Spectral gap of a quantum graph with seven vertices and 13 wires

The wires are AB, AC, AE, BD, BE, CE, CF, DE, FG of length 1; AF, AG, CD, EG of length 3. The Hamiltonian is −d²/dx², with ψ continuous and outgoing slopes that add up to zero at each vertex, so λ₁ = 0. Bound the gap λ₂. How far does it rise when two vertices are merged?

Bounds are rounded outwards (lower ones down, upper ones up). Percentages and ratios come from the printed bounds.

No single cut disconnects the graph, so rearrangement compares it with a ring of the same length 21: λ₂ ≥ 4π²/441 ≥ 0.0895.

From above, take ψ linear on each wire, with A = −1, B = −6, C = −2, D = −9, E = −4, F = 7, G = 11.

wire | ℓ | ∫ψ′² | ∫ψ | ∫ψ²
AB | 1 | 25 | −7/2 | 43/3
AC | 1 | 1 | −3/2 | 7/3
AE | 1 | 9 | −5/2 | 7
AF | 3 | 64/3 | 9 | 43
AG | 3 | 48 | 15 | 111
BD | 1 | 9 | −15/2 | 57
BE | 1 | 4 | −5 | 76/3
CD | 3 | 49/3 | −33/2 | 103
CE | 1 | 4 | −3 | 28/3
CF | 1 | 81 | 5/2 | 13
DE | 1 | 25 | −13/2 | 133/3
EG | 3 | 75 | 21/2 | 93
FG | 1 | 16 | 9 | 247/3
all | 21 | 1004/3 | 0 | 605

Its mean is zero, so λ₂ ≤ (1004/3)/605 = 1004/1815 ≤ 0.5532.

On all such functions, ∫ψ′² − 0.54∫ψ² has the diagonal (2.047, 2.46, 2.253, 1.433, 3.073, 1.433, 0.4067) and the off-diagonals −1.09 for ℓ = 1 and −0.6033 for ℓ = 3. Of its pivots 2.05, 1.88, 1.49, 0.210, −58.5, 1.37, 0.055, one is negative, so these functions' gap exceeds 0.54. The rest of a general ψ vanishes at the vertices, adds its energy without a cross term, and costs at least π²/9. By Cauchy–Schwarz, 1/λ₂ ≤ 1/0.54 + 9/π², so λ₂ ≥ 0.3618. Dividing the wires into equal elements, the same two arguments give:

length | nodes | lower | upper | width/upper | time
1 | 15 | 0.440 | 0.462 | 4.8% | 1 ms
1/2 | 36 | 0.4437 | 0.4488 | 1.1% | 3 ms
1/4 | 78 | 0.4444 | 0.4457 | 0.29% | 6 ms
1/8 | 162 | 0.44459 | 0.44492 | 0.074% | 20 ms

On a wire of length ℓ, a solution of energy k² is fixed by its end values, which allows an exact count. The number of levels below k² is Σ⌊kℓ/π⌋ plus the number of negative Gaussian pivots of the vertex matrix with diagonal Σ cot kℓ and off-diagonals −1/sin kℓ.

Here every kℓ is below π, so only the pivots count.

k | pivots, A to G | count
0.66682 | 2.90, 2.91, 2.17, 0.0014, −21322, 2.07, 5.6×10⁻⁵ | 1
0.66683 | 2.89, 2.91, 2.17, 0.0012, −25876, 2.07, −0.00011 | 2

The count alone gives 0.444648 ≤ λ₂ ≤ 0.444663, and its lower bound is 5.0 times the first one.

Merging is one constraint, so the new gap lies between λ₂ and λ₃. The same count gives λ₃ ≤ 0.7016, and is repeated for seven of the 21 pairs, starting where the trial ψ differs most.

merged | trial ψ at its vertices | new λ₂ ≥ | new λ₂ ≤ | change of midpoint
D with G | −9, 11 | 0.69819 | 0.69820 | +57%
E with G | −4, 11 | 0.66395 | 0.66396 | +49%
A with G | −1, 11 | 0.54699 | 0.54700 | +23%
A with D | −1, −9 | 0.51876 | 0.51877 | +17%
A with B | −1, −6 | 0.48699 | 0.48700 | +9.5%
F with G | 7, 11 | 0.46704 | 0.46705 | +5.0%
B with E | −6, −4 | 0.45211 | 0.45212 | +1.7%

Among these, the largest rise is 57%, for D with G.